The spectral gap from a supersymmetric partner

(a) On the line let W = x³/2 − x/4 − 3 and H₋ = −d²/dx² + W² − W′. Bound the gap Δ above its ground state.
(b) As in (a), with W = x³/2 − x − 3.
(c) As in (a), with W = x³/2 − 3x/2 − 3.

Bounds are rounded outwards (lower ones down, upper ones up). Percentages come from the rounded numbers as printed.

(a) With Q = d/dx + W, H₋ = Q†Q annihilates the normalizable exp(−∫W). QQ† has the same spectrum without that zero, so Δ is the lowest level of H = QQ† = −d²/dx² + V, with V = W² + W′. Here V = x⁶/4 − x⁴/4 − 3x³ + 25x²/16 + 3x/2 + 35/4.

The Bakry–Émery bound Δ ≥ inf 2W′ says nothing, as 2W′ = 3x² − 1/2 gets down to about −0.50.

For real w(x), integrating ‖ψ′ + wψ‖² by parts gives H = A†A + U, with A = d/dx + w and U = V + w′ − w². As A†A ≥ 0, Δ ≥ inf U, and a number lies under U if the difference can be written with no negative term.

With w = bx³ + ax, U = (1/4 − b²)x⁶ − (2ab + 1/4)x⁴ − 3x³ + (−a² + 3b + 25/16)x² + 3x/2 + a + 35/4, and inf U is largest near a = −0.985 and b = 0.444. For w = x³/2 − 11x/10,
  w′ = 3x²/2 − 11/10 and w² = x⁶/4 − 11x⁴/10 + 121x²/100
  U = 17x⁴/20 − 3x³ + 741x²/400 + 3x/2 + 153/20
  U − 119/16 = 17x⁴/20 − 3x³ + 741x²/400 + 3x/2 + 17/80 = (17/20)(x² − 30x/17 − 1/2)² + 377x²/6800 ≥ 0
so Δ ≥ 119/16 > 7.43.

No orthogonality is needed for an upper bound on the partner. Take ψ = φ = e^(−5(x − 3/2)²/3), so that ψ′/φ = 5 − 10x/3. Averaging over the normalized φ², x is Gaussian with mean 3/2 and variance 3/20, so ⟨x⟩ = 3/2, ⟨x²⟩ = 12/5, ⟨x³⟩ = 81/20, ⟨x⁴⟩ = 1431/200 and ⟨x⁶⟩ = 2511/100. Then
  kinetic = ⟨100x²/9 − 100x/3 + 25⟩ = 80/3 − 50 + 25 = 5/3
  potential = ⟨x⁶/4 − x⁴/4 − 3x³ + 25x²/16 + 3x/2 + 35/4⟩ = 2511/400 − 1431/800 − 243/20 + 15/4 + 9/4 + 35/4 = 5671/800
and Δ ≤ 5/3 + 5671/800 = 21013/2400 < 8.76.

So 7.43 ≤ Δ ≤ 8.76, a gap of 16% of Δ itself. Numerically (uncertified) Δ ≈ 8.417. On the same scale the lower bound misses it by 12%, and the upper by 4.1%.

(b) Here V = x⁶/4 − x⁴ − 3x³ + 5x²/2 + 6x + 8.

The Bakry–Émery bound Δ ≥ inf 2W′ says nothing, as 2W′ = 3x² − 2 gets down to about −2.0.

With w = bx³ + ax², U = (1/4 − b²)x⁶ − 2abx⁵ − (a² + 1)x⁴ − 3x³ + (3b + 5/2)x² + (2a + 6)x + 8, and inf U is largest near a = −0.671 and b = 0.299. For w = 3x³/10 − 3x²/5,
  w′ = 9x²/10 − 6x/5 and w² = 9x⁶/100 − 9x⁵/25 + 9x⁴/25
  U = 4x⁶/25 + 9x⁵/25 − 34x⁴/25 − 3x³ + 17x²/5 + 24x/5 + 8
  U − 2147/320 = (x + 1/2)²[(4/25)(x² + 5x/8 − 11/2)² + (39/400)(x − 70/39)² + 131/15600] + 7x²/80 ≥ 0
so Δ ≥ 2147/320 > 6.709.

Take ψ = φ = e^(−5(x + 1/2)²/4), so that ψ′/φ = −5x/2 − 5/4. Averaging over the normalized φ², x is Gaussian with mean −1/2 and variance 1/5, so ⟨x⟩ = −1/2, ⟨x²⟩ = 9/20, ⟨x³⟩ = −17/40, ⟨x⁴⟩ = 193/400 and ⟨x⁶⟩ = 1237/1600. Then
  kinetic = ⟨25x²/4 + 25x/4 + 25/16⟩ = 45/16 − 25/8 + 25/16 = 5/4
  potential = ⟨x⁶/4 − x⁴ − 3x³ + 5x²/2 + 6x + 8⟩ = 1237/6400 − 193/400 + 51/40 + 9/8 − 3 + 8 = 45509/6400
and Δ ≤ 5/4 + 45509/6400 = 53509/6400 < 8.361.

So 6.709 ≤ Δ ≤ 8.361, a gap of 20% of Δ itself. Numerically (uncertified) Δ ≈ 8.3180. On the same scale the lower bound misses it by 19%, and the upper by 0.52%.

(c) Here V = x⁶/4 − 3x⁴/2 − 3x³ + 15x²/4 + 9x + 15/2.

The Bakry–Émery bound Δ ≥ inf 2W′ says nothing, as 2W′ = 3x² − 3 gets down to about −3.0.

With w = bx³ + ax², U = (1/4 − b²)x⁶ − 2abx⁵ − (a² + 3/2)x⁴ − 3x³ + (3b + 15/4)x² + (2a + 9)x + 15/2, and inf U is largest near a = −0.717 and b = 0.207. For w = x³/4 − x²/2,
  w′ = 3x²/4 − x and w² = x⁶/16 − x⁵/4 + x⁴/4
  U = 3x⁶/16 + x⁵/4 − 7x⁴/4 − 3x³ + 9x²/2 + 8x + 15/2
  U − 37/8 = (x + 2/3)²[(3/16)(x² − 16/3)² + (1/6)(x − 5/3)² + 77/513] + (56/513)(x + 35/24)² ≥ 0
so Δ ≥ 37/8 = 4.625.

Take ψ = φ = e^(−3(x + 2/3)²/2), so that ψ′/φ = −3x − 2. Averaging over the normalized φ², x is Gaussian with mean −2/3 and variance 1/6, so ⟨x⟩ = −2/3, ⟨x²⟩ = 11/18, ⟨x³⟩ = −17/27, ⟨x⁴⟩ = 235/324 and ⟨x⁶⟩ = 7037/5832. Then
  kinetic = ⟨9x² + 12x + 4⟩ = 11/2 − 8 + 4 = 3/2
  potential = ⟨x⁶/4 − 3x⁴/2 − 3x³ + 15x²/4 + 9x + 15/2⟩ = 7037/23328 − 235/216 + 17/9 + 55/24 − 6 + 15/2 = 114173/23328
and Δ ≤ 3/2 + 114173/23328 < 6.395.

So 4.625 ≤ Δ ≤ 6.395, a gap of 28% of Δ itself. Numerically (uncertified) Δ ≈ 6.3372. On the same scale the lower bound misses it by 27%, and the upper by 0.91%.